A waveguide of width 4 with four bulges

x | 0 | 2 | 5 | 8 | 10 | 12 | 14 | 18 | 20 | 22 | 24 | 28
ceiling | 4 | 6 | 7 | 5 | 7 | 7 | 5 | 8 | 5 | 7 | 8 | 4
floor | 0 | 0 | 0 | 0 | 0 | 0 | 0 | 0 | 0 | 0 | 0 | 0

Two hard walls run straight between these heights, and level beyond them. Bound the eigenvalues λₙ of −∇² below the continuum.

Bounds are rounded outwards (lower ones down, upper ones up), and all levels with the potential V are rounded down. Gaps and percentages come from the printed numbers.

The continuum's edge is π²/16 = 0.6168503. A cross-section of width w costs at least V = π²/w², so the lowest level of −f″ + Vf is a lower bound. Trial states f(x) times the local transverse ground state instead see W = V + (π²(a² + ab + b²)/3 + (a − b)²/4)/w², where a and b are the floor's and ceiling's slopes. So every level of −f″ + Wf is an upper bound (Born–Huang).

x | w | a, b | Ww²
0 to 2 | 4 to 6 | 0, 1 | 4π²/3 + 1/4 = 13.41
2 to 5 | 6 to 7 | 0, 1/3 | 28π²/27 + 1/36 = 10.26
5 to 8 | 7 to 5 | 0, −2/3 | 31π²/27 + 1/9 = 11.44
8 to 10 | 5 to 7 | 0, 1 | 4π²/3 + 1/4 = 13.41
10 to 12 | 7 | 0, 0 | π² = 9.870
12 to 14 | 7 to 5 | 0, −1 | 4π²/3 + 1/4 = 13.41
14 to 18 | 5 to 8 | 0, 3/4 | 19π²/16 + 9/64 = 11.86
18 to 20 | 8 to 5 | 0, −3/2 | 7π²/4 + 9/16 = 17.83
20 to 22 | 5 to 7 | 0, 1 | 4π²/3 + 1/4 = 13.41
22 to 24 | 7 to 8 | 0, 1/2 | 13π²/12 + 1/16 = 10.75
24 to 28 | 8 to 4 | 0, −1 | 4π²/3 + 1/4 = 13.41

At the energy edge − κ², the solution that decays on the left starts with f′/f = κ. By Sturm, a level lies lower exactly if f has a node or ends with f′/f < −κ. In unit steps, integrate with each step's least V at κ = 0.63, and with its largest W at κ = 0.5. The integration carries unrounded values.

to x | w there | least V | f′/f | largest W | f′/f
1 | 5 | 0.395 | 0.498 | 0.838 | 0.634
2 | 6 | 0.274 | 0.370 | 0.536 | 0.496
3 | 19/3 | 0.246 | 0.290 | 0.285 | 0.273
4 | 20/3 | 0.222 | 0.226 | 0.256 | 0.123
5 | 7 | 0.201 | 0.169 | 0.231 | −0.017
6 | 19/3 | 0.201 | 0.129 | 0.285 | −0.103
7 | 17/3 | 0.246 | 0.137 | 0.356 | −0.127
8 | 5 | 0.307 | 0.196 | 0.458 | −0.044
9 | 6 | 0.274 | 0.209 | 0.536 | 0.122
10 | 7 | 0.201 | 0.157 | 0.372 | 0.114
11 | 7 | 0.201 | 0.120 | 0.201 | −0.055
12 | 7 | 0.201 | 0.090 | 0.201 | −0.244
13 | 6 | 0.201 | 0.066 | 0.372 | −0.316
14 | 5 | 0.274 | 0.112 | 0.536 | −0.222
15 | 23/4 | 0.299 | 0.170 | 0.474 | −0.150
16 | 13/2 | 0.234 | 0.157 | 0.359 | −0.186
17 | 29/4 | 0.188 | 0.107 | 0.281 | −0.340
18 | 8 | 0.154 | 0.036 | 0.226 | −0.758
19 | 13/2 | 0.154 | −0.030 | 0.422 | −2.754
20 | 5 | 0.234 | −0.017 | 0.713 | node
21 | 6 | 0.274 | 0.037 | 0.536 | –
22 | 7 | 0.201 | 0.018 | 0.372 | –
23 | 15/2 | 0.175 | −0.027 | 0.219 | –
24 | 8 | 0.154 | −0.097 | 0.191 | –
25 | 7 | 0.154 | −0.182 | 0.274 | –
26 | 6 | 0.201 | −0.246 | 0.372 | –
27 | 5 | 0.274 | −0.254 | 0.536 | –
28 | 4 | 0.395 | −0.117 | 0.838 | –

The first ends above −0.63 with no node, so no level is below 0.2199. The second has a node, so λ₁ ≤ 0.3669. These and finer steps give these levels, where with V only the first is a bound:

step | levels with V | with W
1 | 0.2235, 0.2633, 0.3145, 0.3808, 0.5034, 0.5833 | 0.3637, 0.3872, 0.4268, 0.5122
1/4 | 0.2463, 0.2823, 0.3331, 0.3987, 0.5348, 0.6032 | 0.3329, 0.3535, 0.3978, 0.4769
1/32 | 0.2535, 0.2883, 0.3391, 0.4046, 0.5444, 0.60877 | 0.3244, 0.3450, 0.3903, 0.4683

Cutting off a lead 1.5 widths down with a Robin wall of coefficient κ leaves a tail that costs at least its threshold minus κ². So λₙ is at least the smaller of that and the cut region's n-th level, which finite elements bound by Lehmann–Goerisch. The same functions, with tails that decay at the rate κ, give upper bounds. Binding is the edge minus the upper bound.

n | κ | lower | upper | binding/edge | gap/binding
1 | 0.5706 | 0.291161 | 0.291173 | 52.8% | 0.0037%
2 | 0.5461 | 0.318549 | 0.318554 | 48.4% | 0.0017%
3 | 0.4986 | 0.368189 | 0.368191 | 40.3% | 0.00080%
4 | 0.425 | 0.436172 | 0.436175 | 29.3% | 0.0017%
5 | 0.182 | 0.583690 | 0.583707 | 5.37% | 0.051%

Neumann cuts at x = 0 and 28 leave level 6 at or above 0.6285, so exactly five levels lie below the edge. Of the binding energies of the first five, in steps of 1/32, V gives 112%, 110%, 112%, 117% and 219%, and W gives 90%, 91%, 91%, 82% and nothing. The stepped V also has one spurious level.